Ising model on the Kekulé-distorted honeycomb lattice, with J₁, J₂ and J₃

The infinite Kekulé-distorted honeycomb lattice has sites (0,−2), (2,−2), (−2,0), (2,0), (−2,2), (0,2), repeated with periods (7,0) and (0,7), with metric R² = x² + xy + y². Each site has a spin σ = ±1, and H = Σ J σᵢσⱼ, counting each pair once, with couplings labelled by symmetry class.

class | R² | example | pairs per site
1 | 4 | (2,0) to (0,2) | 1
2 | 9 | (2,0) to (5,0) | 1/2
3 | 12 | (−2,0) to (0,2) | 1

Bound the ground-state energy per site, E₀, for (J₁, J₂, J₃) = (3, 1, 2), (2, −1, 2), (−5, −1, 3) and (−3, 1, 1).

With spatial averages C = ⟨σᵢσⱼ⟩, the energy per site is E = J₁C₁ + (1/2)J₂C₂ + J₃C₃. An inequality that holds in every state of a small cluster can be averaged over all the cluster's symmetry images. That makes it a linear constraint on these moments in any configuration, periodic or not. Below, a, b, c, … are the values on a cluster's sites, in order, and brackets give the classes of their pairs. Each step adds a constraint that the last optimum violates, and minimizes E again. The steps were picked from a wider search, with the final certificate known.

For (3, 1, 2), E = 3C₁ + (1/2)C₂ + 2C₃. Term by term, E ≥ −11/2 at the moments (C₁, C₂, C₃) = (−1, −1, −1).
On the triangle a (2,0), b (−2,2), c (0,2) [ac, bc in class 1; ab in 3], ⟨(a+b+c)²⟩ = 3 + 4C₁ + 2C₃ ≥ 1, as the sum is odd, so L₁ = 1 + 2C₁ + C₃ ≥ 0. It was −2 at the last optimum; now linear programming gives E ≥ −5/2 at (0, −1, −1).
On the equilateral triangle a (2,−2), b (−2,0), c (0,2) [all pairs in class 3], (a+b+c)² ≥ 1 gives L₂ = 1 + 3C₃ ≥ 0. It was −2; now E ≥ −13/6 at (−1/3, −1, −1/3).
The certificate is E + 13/6 = (3/2)L₁ + (1/6)L₂ + (1/2)(1 + C₂), in which no term is negative. From above, a search of periodic cells suggests σ = −1 only where 2x − y ≡ 1, 2, 4, 11, 12, 13 mod 14 (12-site cell). Per cell 8 of 12, 6 of 6 and 8 of 12 pairs are antiparallel, which matches the optimum, so E₀ = −13/6.
Relative to the ordering energy (a uniformly random configuration’s energy minus this one’s), 13/6, the gap went 154%, 15%, 0, and dropping one constraint reopens it to 92% (L₁) or 15% (L₂). For general couplings the multipliers are J₁/2 on L₁, (2J₃ − J₁)/6 on L₂ and J₂/2 on (1 + C₂). Varying J₃ alone, the proof holds for J₃ ≥ 3/2. Below 3/2 the structure is beaten by σ = −1 only where x − y ≡ 4, 5 mod 7 (6-site cell), with moments (−1, −1, 1).

For (2, −1, 2), E = 2C₁ − (1/2)C₂ + 2C₃. With L₁ and L₂, E ≥ −11/6 at (−1/3, 1, −1/3).
The certificate is E + 11/6 = L₁ + (1/3)L₂ + (1/2)(1 − C₂). Take σ = −1 only where x + y ≡ 0 mod 7 (6-site cell). Per cell 4 of 6, 0 of 3 and 4 of 6 pairs are antiparallel, which matches the optimum, so E₀ = −11/6.
Relative to the ordering energy, 11/6, dropping one constraint reopens the gap to 73% (L₁) or 36% (L₂). As C₁ = −1/3 + (1/2)L₁ − (1/6)L₂, any configuration within ε of E₀ has −1/3 − (1/2)ε ≤ C₁ ≤ −1/3 + (1/2)ε.

For (−5, −1, 3), E = −5C₁ − (1/2)C₂ + 3C₃. With L₁ and L₂, E ≥ −13/2 at (1, 1, −1/3).
On the sites of L₁, (a+b−c)² ≥ 1 gives L₃ = 1 − 2C₁ + C₃ ≥ 0. It was −4/3; now E ≥ −19/6 at (1/3, 1, −1/3).
The certificate is E + 19/6 = (1/6)L₂ + (5/2)L₃ + (1/2)(1 − C₂). Take σ = +1 only where y ≡ 2, 5 mod 14 (12-site cell). Per cell 4 of 12, 0 of 6 and 8 of 12 pairs are antiparallel, which matches the optimum, so E₀ = −19/6.
Relative to the ordering energy, 19/6, the gap went 105%, 0, and dropping one constraint reopens it to 11% (L₂) or 105% (L₃). For general couplings the multipliers are (J₁ + 2J₃)/6 on L₂, −J₁/2 on L₃ and −J₂/2 on (1 − C₂). Varying J₃ alone, the proof holds for J₃ ≥ 5/2. Below 5/2 the structure is beaten by σ = +1 everywhere, with moments (1, 1, 1).

For (−3, 1, 1), E = −3C₁ + (1/2)C₂ + C₃. With L₁ to L₃, E ≥ −5/2 at (1, −1, 1).
On a (5,2), b (5,0), c (2,0), d (0,2), e (0,5), f (2,5) [ab, cd, ef in 1; bc, de, fa in 2], one of a = b, b ≠ c, c = d, d ≠ e, e = f, f ≠ a must fail. Their failure rates obey 3(1 − C₁)/2 + 3(1 + C₂)/2 ≥ 1, or L₄ = 4 − 3C₁ + 3C₂ ≥ 0. It was −2; now E ≥ −13/6 at (1, −1/3, 1).
The certificate is E + 13/6 = L₃ + (1/6)L₄ + (1/2)(1 − C₁). Take σ = −1 only where y ≡ 0 mod 2 (12-site cell). Per cell 0 of 12, 4 of 6 and 0 of 12 pairs are antiparallel, which matches the optimum, so E₀ = −13/6.
Relative to the ordering energy, 13/6, the gap went 15%, 0, and dropping one constraint reopens it to 62% (L₃) or 15% (L₄). The simpler choice of σ = −1 only where 2x + y ≡ 3, 5 mod 7 (6-site cell) has moments (1/3, −1, −1/3), so the certificate's nonzero term is 1 − C₁ = 2/3, and it lies (1/2)·(2/3) = 1/3 above the lower bound.

The searches whose results were kept took 0.3 s.